Certifying the spin gap of a C₁₁H₁₁ radical with one pentagon in the Hubbard model

The molecule is C₁₁H₁₁, with the SMILES [CH2]C(=C)C1=CC(=C)C=C1C=C. Its 11 carbons, numbered in that order, have one π orbital each, and the 11 bonds are 1–2–3, 4–5–6–7, 8–9–10–11, 2–4, 4–9 and 6–8. The Hamiltonian is H = −t Σ hᵢⱼ + U Σ nᵢ↑nᵢ↓, where hᵢⱼ = Σσ (c†ᵢσ cⱼσ + h.c.) hops along a bond. Here t = 1 and U = 2, so energies are in units of t.

For 11 π electrons in this finite lattice model, E(S) is the lowest energy with total spin S. Which spin lies lowest, and by how much?

Bounds are rounded outwards (lower ones down, upper ones up). Gaps and percentages come from the rounded numbers.

The Hückel levels are −2.354, −1.631, −1.414, −0.666, −0.495, 0, 0.228, 0.834, 1.414, 1.917 and 2.166, so 11 free electrons leave an open shell, with one in the orbital at 0. That level is spanned by |1⟩ − |3⟩. The odd ring on atoms 4, 5, 6, 8 and 9 puts the graph outside Lieb's theorem. The table has the first four of the six possible spins.

S | multiplets | free electrons | E(S) ≤ (Lanczos vector)
1/2 | 104,544 | −13.12 | −8.718
3/2 | 81,675 | −12.40 | −8.287
5/2 | 24,200 | −10.90 | −7.379
7/2 | 2,904 | −8.07 | −5.401

The trial states suggest Δ = E(3/2) − E(1/2) ≈ 0.431, but a positive lower bound on Δ needs a lower bound on E(3/2) above −8.718. We minimize ⟨H⟩ over moments for which ⟨A†B⟩ is a positive semidefinite matrix, and verify the dual solution in interval arithmetic. The sector enters as ⟨A†Z⟩ = 0 for Z = Σnᵢ − 11 and the total Sᶻ − S and S⁺, which annihilate a multiplet's top state. Moments are averaged over the symmetry (1↔3). Rung 0 draws A and B from 1, cᵢσ, nᵢ, nᵢ↑nᵢ↓, cᵢ↑cᵢ↓ and the spins Sᵢ, and each later rung adds a family, all together with adjoints, spin-rotated images and i ↔ j.

rung | added | moments | seconds | E(1/2) ≥ | E(3/2) ≥ | Δ ≥ | Δ ≤
0 | – | 625 and 625 | 1 | −13.003 | −12.321 | −3.603 | 4.716
1 | nᵢ↓cᵢ↑ on the 11 atoms | 899 and 899 | 1.5 | −9.292 | −8.787 | −0.069 | 1.005
2 | Sᶻᵢcⱼ↑ + S⁻ᵢcⱼ↓ on the 11 bonds | 1927 and 1927 | 9.5 | −8.932 | −8.525 | 0.193 | 0.645
3 | Sᶻᵢcₖ↑ + S⁻ᵢcₖ↓ on the 15 pairs i, k two bonds apart | 4406 and 4406 | 76 | −8.819 | −8.453 | 0.265 | 0.532

Rung 2 is the first to prove Δ > 0, and the last bracket is 62% as wide as the expected gap. For the other spins, rung 1 without the condition on S⁺ gives E(S) ≥ −7.700 for all S ≥ 5/2. So the ground state is a doublet, and these bounds put every other spin at least 0.265 higher. The differences of each rung's two lower bounds, 0.505, 0.407 and 0.366 from rung 1 on, are only estimates. At rung 2, a rotation-invariant mixture with only ⟨S²⟩ ≥ 15/4 has 972 moments and gives E(3/2) ≥ −8.973, a loss of 0.448. Keeping Sᶻ = 3/2 but dropping the condition on S⁺ gives −8.529, a loss of 0.004.

Some uncertified moments at rung 3, beside the symmetry-averaged trial states', are:

moment | S = 1/2, optimum | S = 1/2, trial | S = 3/2, optimum | S = 3/2, trial
⟨Sᶻ₁⟩ | 0.263 | 0.289 | 0.309 | 0.302
⟨Sᶻ₂⟩ | −0.056 | −0.065 | −0.050 | −0.062
⟨Sᶻ₄⟩ | 0.020 | 0.024 | 0.060 | 0.042
⟨Sᶻ₅⟩ | −0.015 | −0.034 | 0.190 | 0.258
⟨Sᶻ₆⟩ | 0.003 | 0.006 | −0.035 | −0.077
⟨Sᶻ₇⟩ | 0.005 | −0.016 | 0.301 | 0.327
⟨Sᶻ₈⟩ | 0.016 | 0.010 | 0.220 | 0.284
⟨Sᶻ₉⟩ | −0.002 | −0.004 | 0.053 | 0.042
⟨h₁₂⟩ | 1.183 | 1.201 | 1.141 | 1.179
⟨h₂₄⟩ | 0.779 | 0.732 | 0.847 | 0.777
⟨h₄₅⟩ | 1.374 | 1.439 | 0.989 | 0.870
⟨h₄₉⟩ | 0.770 | 0.725 | 1.014 | 1.204
⟨h₅₆⟩ | 0.827 | 0.786 | 0.980 | 0.980
⟨h₆₇⟩ | 1.421 | 1.489 | 1.118 | 1.158
⟨h₆₈⟩ | 0.847 | 0.800 | 1.013 | 1.022
⟨h₈₉⟩ | 1.342 | 1.405 | 0.909 | 0.780
electrons per orbital at −0.666 | 1.824 | 1.845 | 1.675 | 1.801
electrons per orbital at −0.495 | 1.793 | 1.865 | 1.235 | 1.074
electrons per orbital at 0.000 | 0.993 | 1.000 | 0.996 | 1.000
electrons per orbital at 0.228 | 0.286 | 0.190 | 0.896 | 0.993
electrons per orbital at 0.834 | 0.109 | 0.111 | 0.191 | 0.135

For other values of U the first rungs give these lower bounds on Δ.

U | E(1/2) ≤ | E(3/2) ≤ | difference | rung 1 | rung 2
1 | −10.690 | −10.140 | 0.550 | 0.351 | 0.451
4 | −5.985 | −5.698 | 0.287 | −0.602 | −0.107
8 | −3.425 | −3.263 | 0.162 | −0.737 | −0.195
16 | −1.784 | −1.699 | 0.085 | −0.501 | −0.119